Consistent marginals for a spin-½ chain with XYY and XZ terms

Each site n ∈ ℤ has a spin ½, with Pauli matrices Xₙ, Yₙ, Zₙ, and

H = Σₙ [−XₙYₙ₊₁Yₙ₊₂ + XₙZₙ₊₁].

Bound the ground-state energy per site, e, by requiring a cluster's density matrix to look translation invariant.

Gaps and percentages come from the printed, rounded numbers, unless stated otherwise.

On sites 1, 2, 3, sharing each term equally among its copies gives

K = −X₁Y₂Y₃ + (1/2) (X₁Z₂ + X₂Z₃),

whose translates add up to H. The lowest of the 8 levels of K is −√10/2 ≈ −1.5811. So e ≥ −1.582 (bounds are verified and rounded outwards). Averaged over translations, the true state has the same reduced density matrix (marginal) on sites 1, 2 and on 2, 3, and minimizing ⟨K⟩ under that condition raises the bound to −1.345. To see what matters, each row below requires one more operator to have the same mean on all its copies in the cluster. Each was picked for its gain and simplicity, from up to 13 tried at that step.

operator | copies' means in the previous optimal density matrix | e ≥ | part of the full gain so far | lost if only this row is dropped (from unrounded values)
XₙZₙ₊₁ | −0.32, −0.95 | −1.415 | 70% | 78%
Xₙ | 0.00, 0.00, 0.71 | −1.367 | 91% | 28%
Zₙ | 0.00, −0.12, −0.58 | −1.349 | 98% | 7%

The multipliers of these conditions add terms that cancel between translates. Rounded, they give the certificate

K′ = −X₁Y₂Y₃ + 0.83 X₁Z₂ + 0.17 X₂Z₃ + 0.03 X₁ − 0.21 X₂ + 0.18 X₃ + 0.06 Z₂ − 0.06 Z₃.

The lowest of the 8 levels of K′ is −1.3504. So e ≥ −1.351. The last row's −1.349 uses the multipliers before rounding, and the full −1.345 uses all the conditions, in separate certificates.

On sites 1…4, equal shares give −1.252, and equal marginals on 1, 2, 3 and on 2, 3, 4 give −1.065.

operator | copies' means in the previous optimal density matrix | e ≥ | part of the full gain so far | lost if only this row is dropped (from unrounded values)
XₙZₙ₊₁ | −0.41, −0.67, −0.75 | −1.173 | 42% | 34%
Xₙ | 0.00, 0.00, 0.64, 0.24 | −1.138 | 61% | 11%
XₙZₙ₊₁Xₙ₊₂ | −0.76, −0.53 | −1.113 | 74% | 17%
XₙYₙ₊₁Yₙ₊₂ | 0.67, 0.47 | −1.100 | 81% | under 0.1%
XₙXₙ₊₁ | 0.09, 0.05, 0.26 | −1.098 | 82% | 11%
XₙZₙ₊₁Zₙ₊₂ | −0.42, 0.09 | −1.085 | 89% | 7%
Zₙ | 0.00, −0.18, −0.28, −0.16 | −1.079 | 93% | 3%

Rounded, the multipliers of these conditions give

K″ = −0.485 X₁Y₂Y₃ − 0.515 X₂Y₃Y₄ + 0.665 X₁Z₂ + 0.43 X₂Z₃ − 0.095 X₃Z₄ + 0.01 X₁ − 0.025 X₂ − 0.07 X₃ + 0.085 X₄ − 0.235 X₁Z₂X₃ + 0.235 X₂Z₃X₄ − 0.165 X₂X₃ + 0.165 X₃X₄ − 0.14 X₁Z₂Z₃ + 0.14 X₂Z₃Z₄ + 0.02 Z₂ − 0.08 Z₃ + 0.06 Z₄.

The lowest of the 16 levels of K″ is −1.0846. So e ≥ −1.085. The last row's −1.079 uses the multipliers before rounding, and the full −1.065 uses all the conditions, in separate certificates.

Matrix-product states of bond dimension χ give e ≤ −1.002 (χ = 2), −1.0157 (χ = 4) and −1.0162 (χ = 8 to 32). The best product state found has −0.5379, so the correlation energy is about 0.4783. The table's three lower bounds impose no condition, equal means for the terms of H, and equal marginals. The gap from the third to −1.0162 is given relative to the correlation energy.

cluster | states | no condition | terms of H | marginals | gap | time
1, 2, 3 | 8 | −1.582 | −1.415 | −1.345 | 69% | 0.01 s
1…4 | 16 | −1.252 | −1.155 | −1.065 | 10% | 0.02 s
1…5 | 32 | −1.183 | −1.110 | −1.029 | 2.7% | 0.03 s
1…6 | 64 | −1.154 | −1.076 | −1.0255 | 1.9% | 0.1 s
1…7 | 128 | −1.121 | −1.058 | −1.0176 | 0.29% | 3 s

Hence −1.0176 ≤ e ≤ −1.0162. The lower bound comes from the marginals on sites 1…7, by a separate certificate that is not printed. On sites 1…7, operators outside H close 97% of the gap left at −1.058.

uncertified mean | optimum on 3 spins | on 7 | trial state
XₙYₙ₊₁Yₙ₊₂ | 0.810 | 0.449 | 0.447
XₙZₙ₊₁ | −0.534 | −0.569 | −0.569
Xₙ | 0.166 | 0.469 | 0.478
Zₙ | −0.103 | −0.289 | −0.300

The optimum has entropy 1.32 bits on sites 1, 2, 3 but 1.60 on 1, 2, a drop that no translation-invariant state can have. On 1…7 the drop is 0.14 bits.

With coefficient g on O = XₙZₙ₊₁, equal marginals within sites 1…6 and freshly optimized trial states with χ ≤ 16 give:

g | e ≥ | e ≤ | product state | gap | ⟨O⟩ at the optimum | in the trial state
0.25 | −0.645 | −0.611 | −0.394 | 16% | −0.420 | −0.493
0.5 | −0.762 | −0.740 | −0.422 | 6.9% | −0.498 | −0.531
1 | −1.0255 | −1.0162 | −0.5379 | 1.9% | −0.551 | −0.569
1.5 | −1.3084 | −1.3063 | −0.7500 | 0.38% | −0.583 | −0.589
2 | −1.6057 | −1.6040 | −1.0000 | 0.28% | −0.603 | −0.601